A wire network of five cells at flux 1/12 per square

1 2 · ·
3 4 · ·
3 5 5 5
5 5 5 ·

Equal digits mark the unit squares of one cell, and thin wires follow the cells' outlines. With f = 1/12 flux quanta per square, bound the lowest eigenvalue λ of (−i d/ds − a)², where a is the vector potential along a wire and junctions are Kirchhoff. In a superconductor, λ sets the Little–Parks shift of Tc.

Bounds are rounded outwards (lower ones down, upper ones up). Percentages come from the printed bounds.

From the picture's lower left corner, the junctions are at A(1, 4), B(0, 3), C(1, 3), D(2, 3), E(1, 2), F(2, 2), G(0, 1). A ring of length P whose flux is δ from an integer costs at least (2πδ/P)². Share out each wire's kinetic energy among rings:

cells enclosed | wires | P | flux | level | share | share×level ≥
1 | AB AC BC | 4 | 1/12 | π²/576 | 1/10 | 0.0017
2 | AC AD CD | 4 | 1/12 | π²/576 | 3/10 | 0.0051
5 | EF EG FG | 12 | 1/2 | π²/144 | 1/5 | 0.0137
1, 2 | AB AD BC CD | 6 | 1/6 | π²/324 | 1/5 | 0.0060
1, 3 | AB AC BG CE EG | 8 | 1/4 | π²/256 | 1/5 | 0.0077
2, 4 | AC AD CE DF EF | 6 | 1/6 | π²/324 | 1/10 | 0.0030
3, 5 | BC BG CE EF FG | 14 | 2/3 | π²/441 | 3/10 | 0.0067
4, 5 | CD CE DF EG FG | 14 | 7/12 | 25π²/7056 | 1/5 | 0.0069
1, 2, 3 | AB AD BG CD CE EG | 10 | 1/3 | π²/225 | 1/10 | 0.0043
1, 2, 4 | AB AD BC CE DF EF | 8 | 1/4 | π²/256 | 1/10 | 0.0038
1, 3, 4 | AB AC BG CD DF EF EG | 10 | 1/3 | π²/225 | 1/10 | 0.0043
2, 3, 4 | AC AD BC BG DF EF EG | 10 | 1/3 | π²/225 | 1/5 | 0.0087
3, 4, 5 | BC BG CD DF FG | 14 | 3/4 | π²/784 | 1/10 | 0.0012

No wire's shares may exceed 1 in all, and each wire collects share×level from every ring through it. The phase θ is for later.

wire | cells beside it | ℓ | θ = 2πf∫x dy | share used | cost per probability
AB | 1 | 2 | 0 | 4/5 | 0.0017 + 0.0060 + 0.0077 + 0.0043 + 0.0038 + 0.0043 = 0.0278
AC | 1, 2 | 1 | −π/6 | 1 | 0.0017 + 0.0051 + 0.0077 + 0.0030 + 0.0043 + 0.0087 = 0.0305
AD | 2 | 2 | −π/3 | 1 | 0.0051 + 0.0060 + 0.0030 + 0.0043 + 0.0038 + 0.0087 = 0.0309
BC | 1, 3 | 1 | 0 | 1 | 0.0017 + 0.0060 + 0.0067 + 0.0038 + 0.0087 + 0.0012 = 0.0281
BG | 3 | 2 | 0 | 1 | 0.0077 + 0.0067 + 0.0043 + 0.0043 + 0.0087 + 0.0012 = 0.0329
CD | 2, 4 | 1 | 0 | 1 | 0.0051 + 0.0060 + 0.0069 + 0.0043 + 0.0043 + 0.0012 = 0.0278
CE | 3, 4 | 1 | −π/6 | 1 | 0.0077 + 0.0030 + 0.0067 + 0.0069 + 0.0043 + 0.0038 = 0.0324
DF | 4 | 1 | −π/3 | 4/5 | 0.0030 + 0.0069 + 0.0038 + 0.0043 + 0.0087 + 0.0012 = 0.0279
EF | 4, 5 | 1 | 0 | 1 | 0.0137 + 0.0030 + 0.0067 + 0.0038 + 0.0043 + 0.0087 = 0.0402
EG | 3, 5 | 2 | −π/6 | 1 | 0.0137 + 0.0077 + 0.0069 + 0.0043 + 0.0043 + 0.0087 = 0.0456
FG | 5 | 9 | −7π/6 | 4/5 | 0.0137 + 0.0067 + 0.0069 + 0.0012 = 0.0285

The cheapest wire bounds the whole, so λ ≥ 0.0278, set by AB and CD. From above, London's trial state has constant modulus. If its phase winds (0, 0, 0, 0, 1) times around the cells, its loop currents 2πj obey Kirchhoff's equations, with lengths as resistances and winding − flux as the source:

4j₁ − j₂ − j₃ = −1/12
−j₁ + 4j₂ − j₄ = −1/12
−j₁ + 6j₃ − j₄ − 2j₅ = −1/6
−j₂ − j₃ + 4j₄ − j₅ = −1/12
−2j₃ − j₄ + 12j₅ = 1 − 1/2

Thus j ≈ (−0.0369, −0.0371, −0.0270, −0.0282, 0.0348), and Σj×(right side) ≈ 0.03042. Times 4π², over the total length 23, this gives λ ≤ 0.05222. The windings (0, 0, 0, 0, 0) give the next-lowest value, 0.09206.

Solving on each wire gives an exact count. The levels below k² number Σ⌊kℓ/π⌋ plus the negative pivots of the Hermitian matrix with diagonal Σ cot kℓ and off-diagonals −Σexp(iθ)/sin kℓ.

Here every kℓ is below π, so only the pivots count.

k | pivots, A to G | count
0.2248 | 8.52, 7.90, 11.2, 7.07, 8.24, 1.44, 0.0012 | 0
0.2249 | 8.51, 7.89, 11.2, 7.06, 8.24, 1.44, −0.0046 | 1

The count gives 0.050535 ≤ λ ≤ 0.050581. The rings reach 55% of that upper bound, and London's exceeds it by 3.2%.

The three methods at this and other fields:

flux f | rings' bound, best shares | λ | London's bound | windings
1/16 | 0.0248 | 0.0456 to 0.0457 | 0.0518 | (0, 0, 0, 0, 0)
1/12 | 0.0299 | 0.050535 to 0.050581 | 0.0523 | (0, 0, 0, 0, 1)
1/8 | 0.0205 | 0.0506 to 0.0507 | 0.0677 | (0, 0, 0, 0, 1)
3/16 | 0.0451 | 0.0655 to 0.0656 | 0.146 | (0, 0, 1, 0, 1)
1/4 | 0.0625 | 0.0809 to 0.0810 | 0.189 | (0, 0, 1, 0, 1)
3/8 | 0.0275 | 0.0701 to 0.0702 | 0.231 | (0, 1, 1, 0, 2)
1/2 | 0.0489 | 0.0639 to 0.0640 | 0.266 | (0, 1, 1, 0, 3)